A spin-1 Coulomb problem with Weyl spin–orbit coupling

In effective atomic units, H = ½p² + S·p − 1/r, with spin-1 matrices S. Enclose E, the lowest level with total angular momentum J = 1, in the 3D continuum.

Bounds are rounded outwards (lower ones down, upper ones up), and each ε up to which W ≥ 0 is proved is rounded down. Gaps and percentages come from the printed numbers.

Without the attraction, H₀ has the lowest band ½p² − √(p_x² + p_y² + p_z²). Its minimum is at |p| = 1, where the energy is E₀ = −1²/2 = −0.5.

Absorbing the coupling into a matrix gauge field costs at most (1 + 1)/2, so the diamagnetic inequality gives E ≥ −0.5 − 1 = −1.5. Giving 0.245p² to the attraction puts its lowest level in this sector, n = 1, at −0.5/0.49. Then the band of H₀ − 0.245p² starts at −1²/1.02 = −50/51. Together, E ≥ −2.0009. From above, the trial function e^(−λr) with nℓ = 1s has ⟨H⟩ = 0.5λ² − λ, and λ = 1 gives E ≤ −0.5.

To prove E ≥ ε, show that H − ε has no negative eigenvalue. For a share t of the kinetic energy, write H − ε = [t(p² + λ²)/2 − 1/r] + W. The bracket is diagonal in the Sturmians, which are Coulomb functions with the common exponent λ and ⟨1/r⟩ = 1, here times i^ℓ. Its entries are tλn − 1, with n = radial nodes + ℓ + 1, so only the first few are negative. If W ≥ 0, then W ≥ WP(PWP)⁻¹PW for any projector P (Aronszajn), and with P on a few Sturmians that leaves a finite matrix. For one function φ, with w = ⟨s, Wφ⟩ on each Sturmian s, the determinant changes sign, so that one negative eigenvalue is lifted, if ⟨φ, Wφ⟩ + Σw²/(tλn − 1) < 0. Sturmians left out of a table have w = 0.

Take t = 0.392, λ = 1.8 and ε = −1.47. Then the band of H₀ − 0.196p² starts at −1²/1.216 = −125/152. That is at least ε + tλ²/2 = −0.83496, so W ≥ 0. For the single Sturmian φ with nℓ = 1s,
  Wφ = [1.0944/r − 0.15 + S·p]φ.
The table has each operator's element between s and φ at λ = 1. By scaling, w is their sum with the weights −0.15/1.8 ≈ −0.083333 and 1, plus 1.0944 for s = φ.
s (nℓ) | overlap | S·p | w | tλn − 1 | w²/(tλn − 1)
1s | 1 | 0 | 1.011 | −0.2944 | −3.472
2s | −√2/2 | 0 | 0.05893 | 0.4112 | 0.0084
2p | 0 | −1 | −1.000 | 0.4112 | 2.432
The last column and ⟨φ, Wφ⟩ = 1.011 add up to −0.021 < 0. That lifts the bracket's only negative entry, so E ≥ −1.47.

A mixture φ = Σ c·s does better, at t = 0.4, λ = 1.5 and ε = −1.327. Then the band of H₀ − 0.2p² starts at −1²/1.2 = −5/6. That covers ε + tλ²/2 = −0.877. With ⟨X⟩ for ⟨s, Xφ⟩ at λ = 1.5,
  w = ⟨s, Wφ⟩ = 0.9·n·c + 0.202⟨1⟩ + ⟨S·p⟩.
s (nℓ) | c | ⟨1⟩ | ⟨S·p⟩ | w | tλn − 1 | w²/(tλn − 1)
1s | 20 | 12.86 | −11.00 | 9.598 | −0.4 | −230.3
2s | 1 | −7.278 | 0 | 0.3298 | 0.2 | 0.54
2p | 11 | 14.67 | −24.45 | −1.687 | 0.2 | 14.23
3s | −1 | −2.816 | 6.351 | 3.082 | 0.8 | 11.87
3p | 0 | −7.333 | −1.414 | −2.895 | 0.8 | 10.48
3d | 3 | 6.000 | −14.20 | −4.888 | 0.8 | 29.87
4s | 0 | 1.155 | 0 | 0.2333 | 1.4 | 0.039
4p | 0 | 0 | 3.050 | 3.050 | 1.4 | 6.645
4d | 0 | −2.449 | 0 | −0.4947 | 1.4 | 0.17
Here Σ cw = 156.0 and the last column sums to −156.5. Their total is negative, so E ≥ −1.327.

Now P takes all Sturmians with n ≤ N. The upper bound is Rayleigh–Ritz's in the same shells, with its own λ, and both are checked in interval arithmetic.
N | functions | λ | t | lower | upper | gap/binding | seconds, given λ
1 | 1 | 1.7 | 0.42 | −1.47 | −0.50 | 1.2 | 0.007
2 | 3 | 1.6 | 0.396 | −1.335 | −1.12 | 0.27 | 0.008
3 | 6 | 1.6 | 0.38 | −1.2993 | −1.277 | 0.028 | 0.007
5 | 12 | 1.6 | 0.379 | −1.29263 | −1.29207 | 7.1e-4 | 0.009
7 | 18 | 1.6 | 0.379 | −1.2924655 | −1.2924528 | 1.6e-5 | 0.009
10 | 27 | 1.6 | 0.37 | −1.292461816 | −1.292461773 | 5.4e-8 | 0.008
The binding energy obeys 0.792461773 ≤ E₀ − E ≤ 0.792461816, and relative gaps use its lower end. The earlier lower bounds fall short of the best upper one by 26% (diamagnetic inequality), 89% (shared kinetic energy), 22% (one-function projection) and 4.4% (mixture).

Perturbation theory from −1/2 adds −1 (ℓ = 1) at second order. Its total, −1.500, is below the best lower bound by 26% of the binding energy.

At N = 7 and λ = 1.6, a small t leaves more Sturmians with tλn < 1, and a large t makes W ≥ 0 fail sooner:
t | 1/(tλ) | W ≥ 0 is proved up to ε = | lower
0.04 | 15.6 | −0.5721 | none found
0.09 | 6.94 | −0.6647 | −1.29299
0.2 | 3.13 | −0.8810 | −1.292495
0.379 | 1.65 | −1.2903 | −1.2924655
0.68 | 0.919 | −2.4329 | −2.44

The best Ritz function's moments (uncertified), with the first trial's in brackets, are ⟨1/r⟩ ≈ 1.19 (1.00), ⟨r⟩ ≈ 1.21 (1.50) and ⟨S·p⟩ ≈ −1.40 (0). The weights of ℓ = 0, 1 and 2 are 0.53917, 0.39007 and 0.07076.

Other levels, bounded the same way:
sector | level | lower | upper | level − E ≥ | ≤
J = 2 | 1 | −0.87781 | −0.87780 | 0.41465 | 0.41467
J = 3 | 1 | −0.75881 | −0.75877 | 0.53365 | 0.53370

Varying a factor on the coupling:
factor | E₀ | binding at least | at most
0.3 | −0.045 | 0.54142 | 0.54143
0.7 | −0.245 | 0.67497 | 0.67498
1 | −0.5 | 0.79246 | 0.79247
1.4 | −0.98 | 0.95131 | 0.95132